A sum of squares for the transverse-field Ising model on an infinite chain with third-neighbour bonds

Each site has a spin ½ with Pauli matrices X, Y, Z, and a string is a product of these. H is the sum of h over all shifts of the site numbers. Enclose the ground-state energy per site, e₀, for
  (a) h = 3Z₁Z₂ + 4Z₁Z₄ − 5X₁
  (b) h = −3Z₁Z₂ − 2Z₁Z₄ − 2X₁

Bounds are rounded outwards (lower ones down, upper ones up). Unless stated otherwise, percentages come from the rounded numbers as printed.

(a) Giving each term its own lowest eigenvalue, e₀ ≥ −12. The aim is to write the energy as a constant plus squares A†A, whose means cannot be negative. H is unchanged by shifts. Average the ground state over them, and write ≃ between operators that then have equal means. In A†A, two strings with real coefficients leave a cross term only if they commute, and a relative factor i reverses that. Take
  A₁ = 6 + 7Z₁Z₄ − 3X₁ − 2iZ₁Y₄ + Z₁Z₃
    A₁†A₁ = 99 + 84Z₁Z₄ − 36X₁ + 12Z₁Z₃ − 28X₄ + 14Z₃Z₄ + 12Y₁Y₄ ≃ 99 + 84Z₁Z₄ − 64X₁ + 12Z₁Z₃ + 14Z₁Z₂ + 12Y₁Y₄
  A₂ = 6 + 2Z₃Z₄ + 2Z₄Z₅ − 3X₄ − 2iY₁Z₂ + 2iY₁Z₄ − Z₂Z₄
    A₂†A₂ = 62 + 24Z₃Z₄ + 24Z₄Z₅ − 36X₄ − 20Z₂Z₄ + 8Z₃Z₅ − 4Z₂Z₃ − 4Z₂Z₅ − 12Y₁Y₄ ≃ 62 + 44Z₁Z₂ − 36X₁ − 12Z₁Z₃ − 4Z₁Z₄ − 12Y₁Y₄
Let W = A₁†A₁ + A₂†A₂, and compare it with the energy term by term:
operator | coefficient in W | in 20h
Z₁Z₂ | 14 + 44 = 58 | 60
Z₁Z₄ | 84 − 4 = 80 | 80
X₁ | −64 − 36 = −100 | −100
Z₁Z₃ | 12 − 12 = 0 | 0
Y₁Y₄ | 12 − 12 = 0 | 0
1 | 99 + 62 = 161 | 0
So 20h ≃ W − 161 + 2Z₁Z₂. As ⟨W⟩ ≥ 0 and no string's mean exceeds 1 in size, e₀ ≥ (−161 − 2)/20 = −8.15.

For an upper bound, take these blocks side by side (unnormalized, with Z = 1 on ↑), repeated every two sites:
  |↑⟩ + 5|↓⟩ on site 1, with ⟨X₁⟩ = 5/13, ⟨Z₁⟩ = −12/13
  5|↑⟩ + |↓⟩ on site 2, with ⟨X₂⟩ = 5/13, ⟨Z₂⟩ = 12/13
A term's mean is the product of its parts' means in the blocks. The terms of h and of its shift by 1 give e₀ ≤ [3·(−12/13)·(12/13) + 4·(−12/13)·(12/13) − 5·(5/13) + 3·(12/13)·(−12/13) + 4·(12/13)·(−12/13) − 5·(5/13)]/2 = −1333/169 ≤ −7.8875.

Hence −8.15 ≤ e₀ ≤ −7.8875, a gap of 3.3% of the trial energy's depth below the spectrum's mean (at 0). A ring of 12 sites gives −7.903 (uncertified). Of the unrounded lower bound's slack in that ring, in shares rounded to add up, the squares in turn hold 25%, 70%, and the leftover terms 5%.

(b) Term by term, e₀ ≥ −7. Average as before. Take
  A₁ = 6 − 2Z₁Z₄ − 3Z₃Z₄ − 2X₄ − Z₂Z₄
    A₁² = 54 − 24Z₁Z₄ − 36Z₃Z₄ − 24X₄ − 12Z₂Z₄ + 12Z₁Z₃ + 4Z₁Z₂ + 6Z₂Z₃ ≃ 54 − 24Z₁Z₄ − 26Z₁Z₂ − 24X₁
Let W = A₁²:
operator | in W | in 12h
Z₁Z₂ | −26 | −36
Z₁Z₄ | −24 | −24
X₁ | −24 | −24
1 | 54 | 0
So 12h ≃ W − 54 − 10Z₁Z₂. Thus e₀ ≥ (−54 − 10)/12 = −16/3 ≥ −5.3334.

For an upper bound, start from the uniform mixture with Z₁Z₂ = Z₂Z₃ = 1, repeated every two sites. With c = cos θ and s = sin θ, U = exp(iθG/2) has U†PU = cP + i·sPG if P anticommutes with G. Apply U, with all its repeats, in turn for
  G = Y₂Z₃, c₁ = 40/41, s₁ = −9/41
  G = Z₂Y₃, c₂ = 40/41, s₂ = −9/41
Only products of the fixed strings have nonzero means in the starting state, so ⟨Z₁Z₂⟩ = ⟨Z₁Z₄⟩ = ⟨Z₂Z₃⟩ = ⟨Z₂Z₅⟩ = c₁c₂ = 1600/1681, ⟨X₁⟩ = −c₁s₂ = 360/1681, ⟨X₂⟩ = −s₁c₂ = 360/1681. The terms of h and of its shift by 1 give e₀ ≤ [−3·(1600/1681) − 2·(1600/1681) − 2·(360/1681) − 3·(1600/1681) − 2·(1600/1681) − 2·(360/1681)]/2 = −8720/1681 ≤ −5.1873.

Hence −5.3334 ≤ e₀ ≤ −5.1873, a gap of 2.8% of the trial energy's depth below the spectrum's mean (at 0). A ring of 12 sites gives −5.201.